Ground state of 34 particles with the inverse-cube repulsion 1/r³ in a 2D harmonic trap

34 identical classical particles move in 2 dimensions, each with the energy U = ρ²/2 at distance ρ from the centre. Each of the 561 pairs adds v = 1/r³, with r the straight-line distance. Enclose the lowest energy E₀ over all configurations.

Bounds are rounded outwards (lower ones down, upper ones up). Gaps come from the printed bounds.

The tangent in r² at r = 2.53 gives v ≥ 0.15437 − 0.014471r² (rounded outwards). As Σ_pairs r² ≤ 34 Σρ², each particle is left with U − 0.492014ρ² ≥ 0, and E₀ ≥ 86.6. A regular 34-gon at ρ = 3.57 has the distances 0.659, 1.312, 1.954, 2.579, 3.183, 3.759, 4.303, 4.81, 5.277, 5.698, 6.071, 6.391, 6.658, 6.867, 7.018, 7.11, 7.14. Unrounded, they give v = 3.50, 0.443, 0.134, 0.0583, 0.0310, 0.0188, 0.0126, 0.00898, 0.00681, 0.00541, 0.00447, 0.00383, 0.00339, 0.00309, 0.00289, 0.00278, 0.00275, with U = 6.3725, so E₀ ≤ 361.

The best of 600 numerical descents (3 mirror lines), with its particles grouped by ρ, and with distances and energies from the unrounded positions:
particles | ρ | azimuths φ (°) | nearest r | ΣU | Σv within
1 | 0 | – | 1.084 | 0 | 0
6 | 1.085 | 23 83 143 203 263 323 | 1.084 | 3.531 | 5.897
6 | 1.952 | 54 113 174 233 294 353 | 1.092 | 11.432 | 1.013
6 | 2.19 to 2.21 | 23 83 143 203 263 323 | 1.09 to 1.11 | 14.539 | 0.706
15 | 3.09 to 3.34 | 0 23 46 70 96 120 143 166 190 216 240 263 286 310 336 | 1.14 to 1.18 | 76.071 | 7.916
Pairs between rows add 4.699 (1 with 2), 0.807 (1 with 3), 0.562 (1 with 4), 0.467 (1 with 5), 9.466 (2 with 3), 6.704 (2 with 4), 3.696 (2 with 5), 9.636 (3 with 4), 8.404 (3 with 5), 10.410 (4 with 5). The total, verified and rounded up, gives E₀ ≤ 175.96.

Let K(x, x′) = Σ_m K_m(ρ, ρ′) cos m(φ − φ′). If each K_m is a positive semidefinite form in a few functions of ρ, then Σ_ij K, with i = j included, is a sum of squares. Subtracting it and sharing the one-body terms among the pairs gives E₀ ≥ 561 min [v − 2K(x, x′) + W(x) + W(x′)] with W = [U − K(x, x)]/33. With functions adapted to the trial configuration above, a semidefinite program picks K at sampled positions, and the minimum is then bounded rigorously on small cells, and far out by the growth of U. Its dual, the relaxed optimum, is a pair distribution that no configuration need have. The table gives its (uncertified) particle count and mean ρ in zones cut midway between the rows above, omitting zones with under 0.01 and merging neighbours whose means nearly coincide. Gaps are relative to 34a|v′(a)| = 74.6, with a = 1.11 the median nearest distance.
functions for m = 0, 1, … | relaxed optimum | lower bound | gap | seconds
4 2 2 2 1 1 | 0.17 at 0.37, 11.34 at 0.91, 1.79 at 1.95, 16.72 at 2.33, 3.98 at 3.24 | 131.9 | 59% | 6.7
5 3 3 3 2 2 1 1 1 | 0.61 at 0.35, 7.01 at 0.96, 9.95 at 1.77, 2.98 at 2.48, 13.45 at 2.93 | 152.5 | 31% | 7.9
7 5 5 4 4 3 3 3 2 2 1 1 1 | 1.18 at 0.31, 5.74 at 1.09, 7.56 at 1.77, 4.88 at 2.33, 14.64 at 3.09 | 170.47 | 7.4% | 9.2
9 8 7 7 6 6 5 5 4 4 3 3 3 2 2 2 1 1 1 | 1.03 at 0.09, 6.7 at 1.14, 11.33 at 2.11, 14.94 at 3.17 | 175.00 | 1.3% | 27
11 9 9 8 8 8 7 7 6 6 5 5 4 4 4 3 3 3 2 2 2 1 1 1 | 1.03 at 0.06, 6.12 at 1.1, 4.77 at 1.95, 6.97 at 2.17, 15.11 at 3.17 | 175.21 | 1.0% | 64

A harmonic costs nothing on a thin ring where its own sum vanishes. On the trial's largest row, the unrounded angles give Σ_ij cos m(φ − φ′) = 0, 0, 0.24, 0, 0, 0.23, 0, 0, 0.51, 0, 0, 3.05, 0, 0 for m = 1 to 14. Of the best kernel's gap of 0.75 (with shares from unrounded values), 10% is the trial's Σ_ij K. Passing from sampled positions to whole cells loses 67%, and the rest is pairs above the minimum.

The number n of particles with ρ < 2.0625 is 13 in the trial and 11.38 in the best kernel's relaxed optimum. Adding up the table's zones by their means would give 11.92, but the cut runs through a zone. Once n is fixed, pairs with two, one or no particles there can have separate minima. For n = 13 a new kernel gives 78 × 0.31234 + 273 × 0.31244 + 210 × 0.3126 ≥ 175.30. One more kernel is made for n = 0 to 12 together and one for n = 14 to 34 together (85 s in all), and each n takes the best bound from any kernel, the earlier ones included:
n | E, at least
0 | 175.38
1 to 2 | 175.37
3 | 175.36
4 to 5 | 175.35
6 to 7 | 175.34
8 to 9 | 175.33
10 to 11 | 175.32
12 | 175.31
13 to 14 | 175.30
15 to 17 | 175.29
18 to 20 | 175.28
21 to 25 | 175.27
26 to 33 | 175.26
34 | 175.25
No value of n is ruled out. In all, 175.25 ≤ E₀ ≤ 175.96, a gap of 0.95% against the tangent's 120%.